Building a superpotential for the cubic soft-core Coulomb potential in four dimensions, one function at a time

In the continuum in four dimensions, H = −½∇² + V(r) in atomic units, with V(r) = −1/(r³ + 8)^(1/3). Bound the lowest level E with ℓ = 0 and with ℓ = 2 by factorizing H. Errors are relative to the binding energy.

Bounds are rounded outwards (lower ones down, upper ones up). Errors come from the printed numbers, unless stated otherwise.

For ℓ = 0 and any φ(r), let A = d/dr − 3/(2r) + φ. On reduced radial functions H = ½A†A + L, where L = V + ½(φ′ + 3φ/r − φ²), so E ≥ inf L (Barta), as A†A ≥ 0. If the solution of Au = 0 has a finite norm and energy, it gives the upper bound ⟨L⟩. Maximizing inf L is a convex problem. Of 27 candidate terms, each step adds the one that does best and can be rounded and proved in interval arithmetic, with near ties going to the shorter formula. A few of the others, picked by rank, are compared with it, using unrounded and uncertified optima. The tables give each step's bounds, L at a few radii, and the time to round and prove the lower bound. Errors are measured from the middle of the node count's interval.

1. Alone, r e^(−0.2r) leaves an error of 4.0%. Using r/(25 + r²) instead would make it 1.1 times as large, and using r/√(4 + r²) instead would make it 1.3 times as large. With φ = 0.24r e^(−0.2r), L = 0.48e^(−0.2r) − 0.024r e^(−0.2r) − 1/(8 + r³)^(1/3) − 0.0288r²e^(−0.4r) ≥ −0.1613, tightest at r ≈ 4.6.
2. Adding r e^(−0.04r²) removes 42% of the error. That gain would be 89% as large with r/√(100 + r²), under 1% with 1/√r and under 1% with a constant. With φ = 0.29r e^(−0.2r) − 0.0366r e^(−0.04r²), L = 0.58e^(−0.2r) − 0.029r e^(−0.2r) − 1/(8 + r³)^(1/3) − 0.0732e^(−0.04r²) + 0.001464r²e^(−0.04r²) − 0.04205r²e^(−0.4r) + 0.010614r²e^(−0.04r(5 + r)) − 0.00066978r²e^(−0.08r²) ≥ −0.1587, tightest at r ≈ 2.3 and 5.9.
3. Adding r e^(−r²) removes 8.2% of the error. That gain would be 102% as large with r/(25 + r²) (a longer formula, which leaves nearly the same error), under 1% with 1/√r and under 1% with a constant. With φ = 0.29r e^(−0.2r) − 0.0373r e^(−0.04r²) − 0.06r e^(−r²), φ′ = 0.058(5 − r)e^(−0.2r) + 0.001492(2r² − 25)e^(−0.04r²) + 0.06(2r² − 1)e^(−r²) and L ≥ −0.1584, tightest at r ≈ 2.5 and 5.9.

A validated node count gives −0.15505 < E < −0.15504.
step | lower | error | upper | error | L(0.9) | L(2.4) | L(4.1) | L(6.4) | L(10) | time
1 | −0.1613 | 4.0% | u ∉ L² | – | −0.1191 | −0.1600 | −0.1610 | −0.1551 | −0.1200 | 30 ms
2 | −0.1587 | 2.4% | u ∉ L² | – | −0.1101 | −0.1586 | −0.1568 | −0.1583 | −0.1336 | 60 ms
3 | −0.1584 | 2.2% | u ∉ L² | – | −0.1389 | −0.1582 | −0.1566 | −0.1579 | −0.1335 | 0.1 s

Refitting without one term multiplies the final unrounded error by 8.8 (r e^(−0.2r)), 1.8 (r e^(−0.04r²)) and 1.1 (r e^(−r²)).

For ℓ = 2, L = V + ½(φ′ + 7φ/r − φ²).

1. Alone, a constant leaves an error of 0.47%. Using 1/(50 + r) instead would make it 13 times as large, and using e^(−0.02r) instead would make it 16 times as large. With φ = 0.284, L = 0.994/r − 0.040328 − 1/(8 + r³)^(1/3) ≥ −0.0407, tightest at r ≈ 12. Here u = r^(7/2) exp(−0.284r).
2. Adding r/√(25 + r²) removes 69% of the error. That gain would be 92% as large with e^(−0.2r). With φ = 0.258 + 0.0267r/√(25 + r²), L = 0.903/r − 0.033282 − 1/(8 + r³)^(1/3) + 0.1068/√(25 + r²) − 0.0068886r/√(25 + r²) − 0.000356445r²/(25 + r²) − 0.01335r²/(25 + r²)^(3/2) ≥ −0.04057, tightest at r ≈ 9.2 and 34. Here u = r^(7/2) exp(−0.258r − 0.0267√(25 + r²)).
3. Adding r/√(100 + r²) removes 45% of the error. That gain would be 88% as large with r/(25 + r²). With φ = 0.24 + 0.054r/√(25 + r²) − 0.0098r/√(100 + r²), φ′ = 1.35/(25 + r²)^(3/2) − 0.98/(100 + r²)^(3/2) and L ≥ −0.040544, tightest at r ≈ 7.1 and 16.

A validated node count gives −0.040511593 < E < −0.040511592.
step | lower | error | upper | error | L(5) | L(9.2) | L(14) | L(19) | L(30) | time
1 | −0.0407 | 0.47% | −0.0405039 | 0.019% | −0.03743 | −0.04061 | −0.04069 | −0.04062 | −0.04052 | 20 ms
2 | −0.04057 | 0.14% | −0.0405096 | 0.0049% | −0.03948 | −0.040568 | −0.040557 | −0.040561 | −0.040569 | 80 ms
3 | −0.040544 | 0.080% | −0.04051073 | 0.0021% | −0.040171 | −0.040530 | −0.040541 | −0.040539 | −0.040511 | 0.1 s

At step 3 the dual optimum (uncertified), the lowest-energy distribution that these terms can't rule out, puts probabilities 0.1847 and 0.8153 at r ≈ 6.807 and 15.25. Its ⟨r⟩ ≈ 13.7 and ⟨V⟩ ≈ −0.0803 compare with the true 14.2 and −0.0802.